Ground-state conditions that use the Hamiltonian: the π electrons of dinitrogen tetroxide with its N4–O6 bond stretched to 1.35 Å

Dinitrogen tetroxide (N₂O₄, SMILES O=[N+]([O-])[N+](=O)[O-], with its heavy atoms numbered from the left), with its N4–O6 bond stretched from 1.18 to 1.35 Å. Bond lengths in Å: O1–N2, N2–O3, N4–O5 1.18. We keep 8 electrons in 6 localized RHF/6-31G orbitals, and freeze the other 38. Filled in the mean field: 1 = π(N4–O5), 2 = π(O1–N2), 3 = π(N2–O3), 4 = π(N4–O6). Empty: 5 = π*(O5–N4–O6), 6 = π*(O1–N2–O3).

H = Σ h_pq E_pq + ½ Σ (pq|rs)(E_pq E_rs − δ_qr E_ps), where E_pq = a_p†a_q + b_p†b_q, and a and b annihilate up and down electrons. Our bounds are for this finite model, defined by these rounded integrals, with h_pq = h_qp, (pq|rs) = (qp|rs) = (rs|pq) and all others zero. Repulsion integrals under 6 were replaced by their mean field. All energies are in millihartree.
h11 = −2716, h22 = −2724, h33 = −2707, h44 = −2531, h55 = −2425, h66 = −2455, h12 = −18, h13 = −21, h14 = −146, h15 = 143, h16 = 24, h23 = −195, h24 = −7, h25 = 2, h26 = 112, h34 = −6, h35 = 1, h36 = 118, h45 = 79, h46 = 15, h56 = −36
(11|11) = 593, (11|22) = 192, (11|33) = 213, (11|44) = 309, (11|55) = 529, (11|66) = 215, (22|22) = 611, (22|33) = 337, (22|44) = 200, (22|55) = 207, (22|66) = 500, (33|33) = 616, (33|44) = 171, (33|55) = 210, (33|66) = 491, (44|44) = 632, (44|55) = 419, (44|66) = 195, (55|55) = 551, (55|66) = 223, (66|66) = 552
(14|14) = 28, (15|15) = 167, (23|23) = 34, (26|26) = 150, (36|36) = 146, (45|45) = 116
(11|14) = −10, (11|15) = 63, (11|16) = 15, (11|23) = 14, (11|25) = −11, (11|26) = −26, (11|35) = −9, (11|36) = −11, (11|45) = −109, (22|14) = 13, (22|15) = −28, (22|16) = −10, (22|24) = −6, (22|25) = 15, (22|26) = 97, (22|36) = −104, (22|45) = −7, (22|46) = −7, (33|14) = 8, (33|15) = −12, (33|16) = −10, (33|25) = 6, (33|26) = −100, (33|35) = 11, (33|36) = 106, (33|45) = −22, (33|46) = −6, (44|14) = 7, (44|15) = −70, (44|23) = 10, (44|25) = −6, (44|36) = −23, (44|45) = 134, (44|46) = 11, (55|14) = 18, (55|15) = −29, (55|16) = 13, (55|23) = 15, (55|25) = −10, (55|26) = −23, (55|35) = −8, (55|36) = −19, (55|45) = −60, (55|46) = 6, (66|14) = 13, (66|15) = −25, (66|16) = −11, (66|23) = 28, (66|25) = 12, (66|26) = −40, (66|35) = 10, (66|36) = −42, (66|45) = −18, (66|46) = −7, (66|56) = −7
(12|15) = −6, (13|15) = −6, (14|15) = −64, (14|45) = −14, (15|36) = 11, (15|45) = −11, (15|56) = 7, (23|26) = −52, (23|36) = −44, (26|36) = −10, (26|45) = 10, (26|56) = 6

We want to raise a lower bound on the energy E of the lowest singlet by using that it is an eigenstate, and not just any state. The variational 2-RDM (two-electron reduced density matrix) lower bound, or bootstrap, is a semidefinite program. Its unknowns are the one- and two-body moments (expectation values), and it minimizes ⟨H⟩ under conditions that the true state meets. The moments that it finds, the minimizer, need not be those of any state. They can be taken real, and averaged over spin rotations. They obey the sum rules ⟨N⟩ = 8, ⟨E_pq N⟩ = 8⟨E_pq⟩ and ⟨S²⟩ = 0, with ⟨b_p†a_q S₊⟩ = 0 since S₊ = Σ a_p†b_p annihilates a singlet. The usual conditions are ⟨O†O⟩ ≥ 0 for every O that removes two electrons (the P condition), adds two (Q) or moves one (G), and each splits into a singlet and a triplet block by the spin of O. We first tried the removal, attachment and spin-flip conditions below on top of P, Q and G, with thresholds just under the exact ones, but together they closed only 4% of the gap. So, to give them more to do, we start with G alone. At each step we try further conditions, going on to larger ones, up to a limit, if none gains much. We shortlist them by their results, and from that list keep the cheapest that gains at least three quarters as much as the best.

For orbital 1, say, α1 = a1†a1, β1 = b1†b1, α1′ = 1 − α1, n1 = E11, m1 = 2 − n1, S1 is its spin, and z1, s1 and d1 project on zero, single and double occupation. A configuration lists the number of electrons in each orbital. The upper bound comes from a trial state, here the lowest singlet eigenvector, at −13436.836. Its main configurations, with their weights rounded down, are 222200 88.6%, 022220 3.1%, 202202 2.3%, 220202 2.0%, 222020 1.6%, 211202 0.54%. Numbers are computed in floating point unless they are called proved. Proved bounds are rounded outwards. Unproved energies and gains can be off by 1 in their last digit, as we round them so that they add up. Working uses the printed numbers, an expectation value given without working uses the unrounded moments, and a 0 may be a small number rounded.

If O takes the state into sectors whose energies are all at least E + Δ, then ⟨O†[H, O]⟩ ≥ Δ⟨O†O⟩. With O a combination of single annihilators (removal) or creators (attachment), this is a matrix condition on the two-body moments, as in the extended Koopmans theorem. For spin flips, O is a combination of the a_p†b_q, and we add the same inequality for O†, which cancels the three-body terms.

We need proved thresholds Δ. The trial state proves E ≤ −13436.836, and P, Q and G prove these bounds on the neighbouring sectors, all rounded outwards.
Removing an electron gives a doublet, at least −13018.598. So removal energies are at least −13018.598 − (−13436.836) ≥ 418.
Adding an electron gives a doublet, at least −13400.500. So attachment energies are at least −13400.500 − (−13436.836) ≥ 36.
Flipping a spin gives a triplet, at least −13340.377. So spin-flip energies are at least −13340.377 − (−13436.836) ≥ 96.

Step 1. G alone gives −13500.441, which leaves a gap of 63.605. We show a few of the moments, rounded, in units of 10⁻³. We mostly pick ones that differ a lot from the trial state's, or that a test below depends on.
moment | meaning | trial state | minimizer
m4 | holes in π(N4–O6) | 42 | 168
n5 | electrons in π*(O5–N4–O6) | 116 | 287
m1n5 | holes in π(N4–O5) times electrons in π*(O5–N4–O6) | 147 | 296
S2·S4 | spin correlation of π(O1–N2) and π(N4–O6) | 0 | −57
S3·S4 | spin correlation of π(N2–O3) and π(N4–O6) | 0 | −59
E41 | an electron from π(N4–O5) to π(N4–O6) | 30 | 59
E51² | a pair from π(N4–O5) to π*(O5–N4–O6) | −355 | −482
Against the trial state, the minimizer changes the terms of H that move no electrons by +86.69. Among the others, it saves most on moving a pair from π(N4–O5) to π*(O5–N4–O6) (−21.19), then a pair from π(N2–O3) to π*(O1–N2–O3) (−20.47), then a pair from π(O1–N2) to π*(O1–N2–O3) (−19.97).
With K = n5 + n6 electrons excited, ⟨K(K − 1)⟩/⟨K⟩ would be 1 for double excitations alone. It is 1.07 in the trial state and 1.50 in the minimizer, whose excitations come in larger bunches.

The largest Δ at which each condition holds in the trial state is 534 for removal, 46 for attachment and 147 for spin flips, and in the minimizer 572, 99 and 12. That leaves out the eigenvectors of the right-hand side's matrix with eigenvalues under 0.0001.

At each step we search separately for broken removal, attachment and spin-flip inequalities, and reserve up to two numbered tests for them in this step, and up to one in each later step, even if other kinds of test promise more. To find the other numbered tests, we scan thousands of simple inequalities at the minimizer, and pick a few that it breaks, favouring short ones with a large estimated gain.

(1) This tests the energy of flipping a spin in π(O1–N2), π(N2–O3) and π(N4–O6), with O = −a2†b2 − a3†b3 + a4†b4. We write out the commutator's largest terms, with the moments as plain numbers, and add the others last.
⟨[O†, [H, O]]⟩ = ⟨134 E54m4 + 107 E41 + (928/3) S4·S5 + 106 E63m3 + (1168/3) S3·S6 + 97 E62m2 + 400 S2·S6 + …⟩ = 134(0.0526) + 107(0.0589) + (928/3)(−0.0177) + 106(0.0383) + (1168/3)(−0.0089) + 97(0.0342) + 400(−0.0077) + 9.72 ≈ 18.43
⟨O†O + OO†⟩ = ⟨m2 + m3 + m4 − 2 z2 − 2 z3 − 2 z4 + (8/3) S2·S3 − (8/3) S2·S4 − (8/3) S3·S4⟩ = 0.6909
With Δ = 96, ⟨[O†, [H, O]]⟩ − Δ⟨O†O + OO†⟩ = 18.43 − 96(0.6909) ≈ −47.9, which is impossible. The trial state gives 4.26.

(2) This tests the amplitude for moving an electron from π(N4–O5) to π(N4–O6) with the Q operators u = a1†b5†, v = b1†a5† and w = a4†b5†.
⟨u†u⟩ = ⟨α1′β5′⟩ = ⟨½ m1 − ¼ m1n5 − ⅓ S1·S5⟩ = ½(117) − ¼(296) − ⅓(−5) ≈ −13.8, which is already impossible
⟨v†v⟩ = ⟨β1′α5′⟩ = ⟨½ m1 − ¼ m1n5 − ⅓ S1·S5⟩ = ½(117) − ¼(296) − ⅓(−5) ≈ −13.8, which is already impossible
⟨w†w⟩ = ⟨α4′β5′⟩ = ⟨½ m4 − ¼ m4n5 − ⅓ S4·S5⟩ = ½(168) − ¼(255) − ⅓(−18) = 26.25
⟨u†v⟩ = ⟨−a1†b5†b1a5⟩ = ⟨⅔ S1·S5⟩ = ⅔(−5) ≈ −3.3
⟨u†w⟩ = ⟨−a4†a1 + a4†a1β5⟩ = ⟨−½ E41 + ⅓ E41n5 + ⅙ E51E45⟩ = −½(59) + ⅓(29) + ⅙(−28) = −24.5
⟨v†w⟩ = ⟨−a4†b5†b1a5⟩ = ⟨−⅙ E41n5 − ⅓ E51E45⟩ = −⅙(29) − ⅓(−28) = 4.5
For O = 2u + v + w, ⟨O†O⟩ = 4(−13.8) + (−13.8) + 26.25 + 4(−3.3) + 4(−24.5) + 2(4.5) ≈ −145, which is impossible. The trial state gives 4.1.

Erdahl's T1 condition is ⟨O†O + OO†⟩ ≥ 0 for any sum O of products of three annihilators. The three-body terms cancel. T2 is like T1, but for products of a creator followed by two annihilators. Braces limit O to some orbitals. Three sets in braces give the orbitals for each of O's three factors. Doublet or quartet limits O to that spin. We can ask that a few orbitals have a positive reduced density matrix, with only the electron numbers and spins that the other orbitals can complete. Its higher moments are new unknowns, shared with any other condition on those orbitals.
A condition's cost is its number of Lagrange multipliers: one for an equation or inequality, and r(r + 1)/2 for each spin block with r rows, which makes 2034 for P, Q and G. Its least eigenvalue is that of its matrix at the current minimizer, in the moments' units, with a row for each distinct product of operators. Its gain is the rise in the bound when we add it and solve again. A density matrix has a row for each allowed state. Higher moments are chosen to make the least eigenvalue as large as possible, even where kept conditions share them.
To search for good orbitals for a type of condition, we estimate the gains of many choices, solve with up to three of the most promising, and list the best. Other candidates may just take the orbitals of a numbered test. In all we solve with 15 conditions, and list 11.
condition | cost | least eigenvalue | gain
(1) alone | 1 | – | 5.134
attachment energies ≥ 36 | 21 | – | 0.000
removal energies ≥ 418 | 21 | – | 0.000
doublet T1 on {2,3,6} | 36 | −25 | 5.178
quartet T2 on {4,5}†{1,4,5}{3,4,5} | 78 | −47 | 12.902
density matrix of {1,4,5} | 91 | −13 | 35.868
triplet Q | 120 | −38 | 16.278
triplet P | 120 | 38 | 0.000
singlet P | 231 | −54 | 0.314
singlet Q | 231 | −134 | 60.676
spin-flip energies ≥ 96 | 666 | – | 10.182
We keep singlet Q, and the gap falls to 2.929.

Step 2. The unit is now 10⁻⁴.
moment | meaning | trial state | minimizer
d6 | π*(O1–N2–O3) doubly occupied | 523 | 474
n5 | electrons in π*(O5–N4–O6) | 1163 | 1274
n5n6 | electrons in π*(O5–N4–O6) times electrons in π*(O1–N2–O3) | 128 | 679
S5·S6 | spin correlation of π*(O5–N4–O6) and π*(O1–N2–O3) | −3 | −155
E54 | an electron from π(N4–O6) to π*(O5–N4–O6) | −557 | −583
⟨K(K − 1)⟩/⟨K⟩ is 1.35, against 1.07 in the trial state.

(3) This tests the energy of flipping a spin in π(N4–O5), π(N4–O6) and π*(O5–N4–O6), with O = a1†b1 + a4†b4 + a5†b5.
⟨[O†, [H, O]]⟩ = ⟨36 E65 − 13 E61n5 + 7 E65n6 − 12 E52n6 − 10 E53n6 − 6 E64n5 + 21 E31 + …⟩ = 36(0.0149) − 13(−0.008) + 7(0.0118) − 12(−0.0067) − 10(−0.007) − 6(−0.0092) + 21(0.0024) + 0.05 ≈ 1.03
⟨O†O + OO†⟩ = ⟨m1 + m4 + n5 − 2 z1 − 2 z4 − 2 d5 + (8/3) S1·S4 + (8/3) S1·S5 + (8/3) S4·S5⟩ = 0.0208
With Δ = 96, ⟨[O†, [H, O]]⟩ − Δ⟨O†O + OO†⟩ = 1.03 − 96(0.0208) ≈ −0.97, which is impossible. The trial state gives 0.42. Mixing in 0.97/1.39 ≈ 70% of the trial state would repair it, so alone it can close at most that much of the gap.

(4) An odd number of electrons in π(O1–N2) and π(N2–O3) leaves a net spin. With Y = m2 + m3 − 2 n6 + 1 and T = S2 + S3, Y + 2Tz is odd, so its square is at least 1, and averaging over rotations gives 3Y² + 4T² ≥ 3.
⟨Y²⟩ = ⟨1 + 3 m2 + 3 m3 + 2 z2 + 2 z3 + 8 d6 + 2 m2m3 − 4 m2n6 − 4 m3n6⟩ = 10000 + 3(624) + 3(579) + 2(261) + 2(242) + 8(474) + 2(142) − 4(1188) − 4(1101) = 9535
⟨T²⟩ = ⟨¾ s2 + ¾ s3 + 2 S2·S3⟩ = ¾(102) + ¾(95) + 2(−42) ≈ 64
⟨3Y² + 4T² − 3⟩ = 3(9535) + 4(64) − 30000 = −1139, which is impossible. The trial state gives 8.2.

The stability condition is ⟨[O†, [H, O]]⟩ ≥ 0 for every combination O of the E_pq, which keeps N and S and so can't lower the energy.
We solve with 15 conditions, and list 12. From a long list like this one we also drop some at random, but never the best of all.
condition | cost | least eigenvalue | gain
(3) alone | 1 | – | 0.137
doublet T1 on {1}{4,5}{1,4,5} | 21 | −68 | 0.752
attachment energies ≥ 36 | 21 | – | 0.000
removal energies ≥ 418 | 21 | – | 0.000
(4) for every choice of orbitals | 60 | – | 1.156
density matrix of {2,3,6} | 91 | −8.8 | 1.286
density matrix of {1,4,5} | 91 | −8.0 | 1.306
triplet Q | 120 | −55 | 0.737
triplet P | 120 | 106 | 0.000
singlet P | 231 | −121 | 0.298
spin-flip energies ≥ 96 | 666 | – | 0.190
stability condition | 666 | – | 0.000
We keep (4) for every choice of orbitals, and the gap falls to 1.773.

Step 3.
moment | meaning | trial state | minimizer
m1m2 | holes in π(N4–O5) times holes in π(O1–N2) | 46 | 370
m2n6 | holes in π(O1–N2) times electrons in π*(O1–N2–O3) | 1119 | 1164
n5n6 | electrons in π*(O5–N4–O6) times electrons in π*(O1–N2–O3) | 128 | 615
E32n6 | an electron from π(O1–N2) to π(N2–O3), times electrons in π*(O1–N2–O3) | 640 | 602
E51E63 | electrons from π(N4–O5) to π*(O5–N4–O6) and from π(N2–O3) to π*(O1–N2–O3) | −255 | −639
⟨K(K − 1)⟩/⟨K⟩ is 1.46, against 1.07 in the trial state.

(5) This tests the amplitude for moving an electron from π(O1–N2) to π(N2–O3) with the Q operators u = b2†b6† and v = b3†b6†.
⟨u†u⟩ = ⟨β2′β6′⟩ = ⟨½ m2 − ¼ m2n6 + ⅓ S2·S6⟩ = ½(598) − ¼(1164) + ⅓(−21) = 1
⟨v†v⟩ = ⟨β3′β6′⟩ = ⟨½ m3 − ¼ m3n6 + ⅓ S3·S6⟩ = ½(541) − ¼(1050) + ⅓(−16) ≈ 2.7
⟨u†v⟩ = ⟨−b3†b2 + b3†b2β6⟩ = ⟨−½ E32 + ⅙ E32n6 − ⅙ E62E36⟩ = −½(313) + ⅙(602) − ⅙(−277) = −10
For O = u + v, ⟨O†O⟩ = 1 + 2.7 + 2(−10) = −16.3, which is impossible. The trial state gives 0.5.

We solve with 11 conditions, and list 9.
condition | cost | least eigenvalue | gain
removal energies ≥ 418 | 21 | – | 0.000
attachment energies ≥ 36 | 21 | – | 0.000
quartet T2 on {2,3,6}†{2,6}{4,6} | 45 | −28 | 0.115
(5) for every choice of orbitals | 60 | – | 0.260
density matrix of {2,3,6} | 91 | −2.2 | 0.317
triplet Q | 120 | −65 | 0.546
triplet P | 120 | 101 | 0.000
singlet P | 231 | −55 | 0.008
spin-flip energies ≥ 96 | 666 | – | 0.000
The last addition has cut the gain of singlet P from 0.298 to 0.008. We keep triplet Q, and the gap falls to 1.227.

Step 4.
moment | meaning | trial state | minimizer
m1m2 | holes in π(N4–O5) times holes in π(O1–N2) | 46 | 423
m3m4 | holes in π(N2–O3) times holes in π(N4–O6) | 23 | 221
n5n6 | electrons in π*(O5–N4–O6) times electrons in π*(O1–N2–O3) | 128 | 747
E62² | a pair from π(O1–N2) to π*(O1–N2–O3) | −3035 | −3073
E43E31 | electrons from π(N2–O3) to π(N4–O6) and from π(N4–O5) to π(N2–O3) | 7 | −42
Against the trial state, the minimizer changes the terms of H that move no electrons by +2.22. Among the others, it saves most on moving a pair from π(O1–N2) to π*(O1–N2–O3) (−0.57), then a pair from π(N4–O6) to π*(O5–N4–O6) (−0.53), then two electrons from π(N4–O5) and π(N2–O3) to π*(O5–N4–O6) and π*(O1–N2–O3) (−0.39).
⟨K(K − 1)⟩/⟨K⟩ is 1.59, against 1.07 in the trial state.

(6) This tests the amplitude for moving a pair from π(N4–O5) to π(N4–O6) with the T2 operators u = b4†a1a3, v = b4†a3a4 and w = b1†a3a4, writing (u,v) for ⟨u†v + vu†⟩.
(u,u) = ⟨α1α3β4′ + α1′α3′β4⟩ = ⟨½ m4 + ¼ m1m3 − ¼ m1m4 − ¼ m3m4 + ⅓ S1·S3 + ⅓ S1·S4 + ⅓ S3·S4⟩ = ½(436) + ¼(47) − ¼(62) − ¼(221) + ⅓(0) + ⅓(−37) + ⅓(−1) ≈ 146
(v,v) = ⟨α3α4β4′ + α3′α4′β4⟩ = ⟨½ m4 − z4 + ⅔ S3·S4⟩ = ½(436) − 177 + ⅔(−1) ≈ 40
(w,w) = ⟨β1′α3α4 + β1α3′α4′⟩ = ⟨½ m1 − ¼ m1m3 − ¼ m1m4 + ¼ m3m4 + ⅓ S1·S3 + ⅓ S1·S4 + ⅓ S3·S4⟩ = ½(756) − ¼(47) − ¼(62) + ¼(221) + ⅓(0) + ⅓(−37) + ⅓(−1) ≈ 393
(u,v) = ⟨a4†a1α3′ − a4†a1β4′⟩ = ⟨−½ m4E41 + ⅙ E41m3 + ⅙ E43E31⟩ = −½(131) + ⅙(−79) + ⅙(−42) ≈ −86
(u,w) = ⟨a4†b4†b1a1⟩ = ⟨½ E41²⟩ = ½(484) = 242
(v,w) = ⟨−b4†b1 + b4†b1α3′ + b4†b1α4′⟩ = ⟨−½ E41 + ½ m4E41 + ⅓ E41m3 − ⅙ E43E31⟩ = −½(298) + ½(131) + ⅓(−79) − ⅙(−42) ≈ −103
For O = 3u + 3v − w, (O,O) = 9(146) + 9(40) + 393 + 18(−86) − 6(242) − 6(−103) = −315, which is impossible. The trial state gives 285. So alone it can close at most 315/600 ≈ 52% of the gap.

T2′ extends T2 by letting each of its two squares add its own single annihilators, on any of the same orbitals, to O.
We solve with 47 conditions, and list 12.
condition | cost | least eigenvalue | gain
(6) alone | 1 | – | 0.031
(6) with any coefficients | 6 | −16 | 0.034
attachment energies ≥ 36 | 21 | – | 0.000
removal energies ≥ 418 | 21 | – | 0.000
triplet P | 120 | 113 | 0.000
T1 on {2,3,5,6} | 220 | −12 | 0.072
singlet P | 231 | −30 | 0.003
spin-flip energies ≥ 96 | 666 | – | 0.000
doublet T1 | 2485 | −93 | 0.349
all of T1 | 2695 | −93 | 0.349
T2′ on {1,4,5,6} | 2928 | −116 | 0.387
T2′ on {1,4,5}†{1,4,5}{2,3,5,6} | 3882 | −42 | 0.544
We keep T2′ on {1,4,5}†{1,4,5}{2,3,5,6}, and the gap falls to 0.683.

Step 5.
moment | meaning | trial state | minimizer
m1n6 | holes in π(N4–O5) times electrons in π*(O1–N2–O3) | 83 | 297
m2n5 | holes in π(O1–N2) times electrons in π*(O5–N4–O6) | 69 | 285
n5n6 | electrons in π*(O5–N4–O6) times electrons in π*(O1–N2–O3) | 128 | 458
E65 | an electron from π*(O5–N4–O6) to π*(O1–N2–O3) | 90 | 130
E62² | a pair from π(O1–N2) to π*(O1–N2–O3) | −3035 | −3056
⟨K(K − 1)⟩/⟨K⟩ is 1.34, against 1.07 in the trial state.

We solve with 14 conditions, and list 12.
condition | cost | least eigenvalue | gain
removal energies ≥ 418 | 21 | – | 0.000
attachment energies ≥ 36 | 21 | – | 0.000
triplet P | 120 | 104 | 0.000
singlet P | 231 | −94 | 0.007
doublet T1 on {2,3,6}{2,3,6}{3,4,5,6} | 351 | −11 | 0.104
density matrix of {2,3,5,6} | 507 | −3.4 | 0.260
spin-flip energies ≥ 96 | 666 | – | 0.000
quartet T2 on {2,3,6}†{1,3,4,5,6}{2,3,4,5,6} | 1035 | −20 | 0.195
all of T1 | 2695 | −102 | 0.188
quartet T2 on {1,2,3,4,6}†{1,3,4,5,6}{2,3,4,5,6} | 2850 | −24 | 0.276
T2′ on {1,4,5,6} | 2928 | −78 | 0.058
T2 on {1,2,3,4,5,6}†{2,3,6}{1,2,3,4,6} | 9486 | −20 | 0.229
We keep the density matrix of {2,3,5,6}, and the gap falls to 0.423.

How much does the threshold matter? The least spin-flip energy, from the sectors' lowest eigenvalues, is 145.9. We impose the spin-flip condition with several thresholds, valid or not.
Δ | bound at the start | with our other additions
−104 | −13500.441 | −13437.259
96 | −13490.259 | −13437.259
152 | −13479.663 | −13436.496
177 | −13392.364 | over 100 above the trial state
247 | over 100 above the trial state | over 100 above the trial state
From Δ = 152 on, a result lies above the trial state's −13436.836. So a threshold that is only guessed can give a false bound.

Our five additions cost 4800. Leaving out each addition in turn would lose 15.935, 0.000, 0.125, 0.179 and 0.260. So (4) for every choice of orbitals could now be dropped. For comparison, P, Q and G leave 1.739 alone, or 0.016 with all of T2′.

For the conditions that we kept, the Lagrange multipliers write H as a constant plus terms with nonnegative expectation values (a sum-of-squares certificate, too long to print). Rounding them and the trial state, checking in exact arithmetic and rounding the result outwards proves −13437.260 ≤ E ≤ −13436.836.
Evaluating the certificate in the trial state shows where the remaining gap is, rounded so as to add up: 0.239 in G, 0.034 in singlet Q, 0.033 in triplet Q, 0.079 in T2′ on {1,4,5}†{1,4,5}{2,3,5,6} and 0.038 in the density matrix of {2,3,5,6}. The other condition has under 0.001.